24 particles with the Coulomb repulsion 1/r in a periodic 3D cell

24 identical classical particles lie in a periodic cell of volume 24, which is the primitive cell of a bcc lattice. They and their images interact by v(r) = 1/r, in a uniform neutralizing background. Enclose e₀, the least value of the energy per particle e.

Bounds are rounded outwards (lower ones down, upper ones up). Gaps come from the printed bounds.

The edges are 3.147, 3.147, 3.147, and the wave exp(2πik·x) with indices (n₁ n₂ n₃) has k² = q/6.604, where q = n₁² + n₂² + n₃² + n₁n₂ + n₁n₃ + n₂n₃. Take Ewald's split v = s + w with s = erfc(√π r)/r, and let a hat denote the Fourier transform. Then e = b + ½ Σ s(r) + ½ Σ m ŵ(k). The first sum is over a particle's partners and images, averaged over particles, and the second over k ≠ 0, with m = |Σ exp(2πik·x)|²/576. The constant is b = [−ŝ(0) − w(0)]/2 = −1.5. Both sums are nonnegative, and a particle's own images give 3.86×10⁻¹⁵, so e₀ ≥ −1.5000.

A Bravais lattice fits if its reciprocal basis has integer indices with determinant ±24. The best found are:
basis | q | first three r (partners) | ½ Σ s | ½ Σ m ŵ | e, at most
(3 −2 −1) (1 2 −3) (2 −1 2) | 7, 7, 9 | 1.049 (2), 1.113 (8), 1.285 (2) | 0.02832 | 0.03222 | −1.4394
(1 0 2) (2 −3 1) (2 2 −2) | 7, 7, 8 | 1.016 (2), 1.092 (4), 1.183 (4) | 0.02931 | 0.03305 | −1.4376
(1 0 2) (1 −3 2) (3 1 −2) | 7, 7, 9 | 0.99 (2), 1.141 (4), 1.163 (4) | 0.0296 | 0.0328 | −1.4376
(1 0 2) (3 −2 0) (0 3 −3) | 7, 7, 9 | 0.958 (2), 1.113 (4), 1.211 (2) | 0.0320 | 0.0343 | −1.4337
None of 304 numerical descents beats the first.

Following Delsarte and Yudin, move a function g(x) = Σ g_k cos(2πk·x)/24 from the first sum to the second. Both stay nonnegative if g lies below s summed over images and g_k ≥ −ŵ(k), and the bound rises by [g₀ − g(0)]/2. Linear programs find g, and Taylor bounds on boxes prove the inequality. Gaps are relative to the 0.0606 between b and the upper bound. Unused waves have g_k = 0, so their ½ Σ m ŵ is dropped, which is listed for the best trial on the same scale. The relaxed (dual) optimum can give an unused wave an impossible m ≤ −0.002, and the first with k² < 5.5 is named.
q up to | waves | lower bound | gap | dropped | violated | seconds
2 | 18 | −1.4936 | 89% | 53% | m(2 0 −1) = −0.24 | 0.1
4 | 54 | −1.4801 | 67% | 53% | m(2 1 −1) = −0.15 | 0.1
8 | 140 | −1.4706 | 51% | 18% | m(4 0 −2) = −0.043 | 0.3
16 | 380 | −1.4455 | 10% | under 0.1% | m(4 1 −1) = −0.13 | 0.3
24 | 682 | −1.4444 | 8.3% | under 0.1% | m(6 −1 −1) = −0.013 | 1.2
32 | 1060 | −1.4444 | 8.3% | under 0.1% | m(5 3 −3) = −0.027 | 1.4
So −1.4444 ≤ e₀ ≤ −1.4394.

Some waves of the best certificate, with m averaged over those related by symmetry (uncertified; 0 means zero within the solvers' tolerance):
indices | number | q | k | ŵ | ŵ + g_k | m, relaxed | m, trial
(1 0 0) | 12 | 1 | 0.389 | 1.31 | 1.30 | 0 | 0
(1 1 −1) | 6 | 2 | 0.550 | 0.406 | 0.385 | 0 | 0
(2 0 −1) | 24 | 3 | 0.674 | 0.168 | 0.143 | 0 | 0
(2 0 0) | 12 | 4 | 0.778 | 0.0784 | 0.0533 | 0 | 0
(2 1 −1) | 24 | 5 | 0.870 | 0.0390 | 0.0200 | 0 | 0
(3 −1 −1) | 8 | 6 | 0.953 | 0.0202 | 0.0038 | 0 | 0
(3 0 −1) | 48 | 7 | 1.030 | 0.0107 | 0 | 0.048 | 0.083
(2 2 −2) | 6 | 8 | 1.101 | 0.00584 | 0.00014 | 0 | 0
(3 0 0) | 12 | 9 | 1.167 | 0.00323 | 0 | 0.50 | 0.17
(3 1 −2) | 24 | 9 | 1.167 | 0.00323 | 0 | 0.17 | 0.083
(3 1 −1) | 24 | 10 | 1.231 | 0.00181 | 0 | 0.041 | 0.17
(4 −1 −1) | 24 | 11 | 1.291 | 0.00102 | 0 | 0.0061 | 0
(4 0 0) | 12 | 16 | 1.557 | 6.50×10⁻⁵ | 0.00055 | 0 | 0.17
Over all waves, and from unrounded values, the trial's ½ Σ (ŵ + g_k) m is 14% of the gap, with 11% from (4 0 0), and its pairs' s − g is the rest.

The infinite bcc crystal has e = −1.4442. That lies within the enclosure, so no frustration is proved.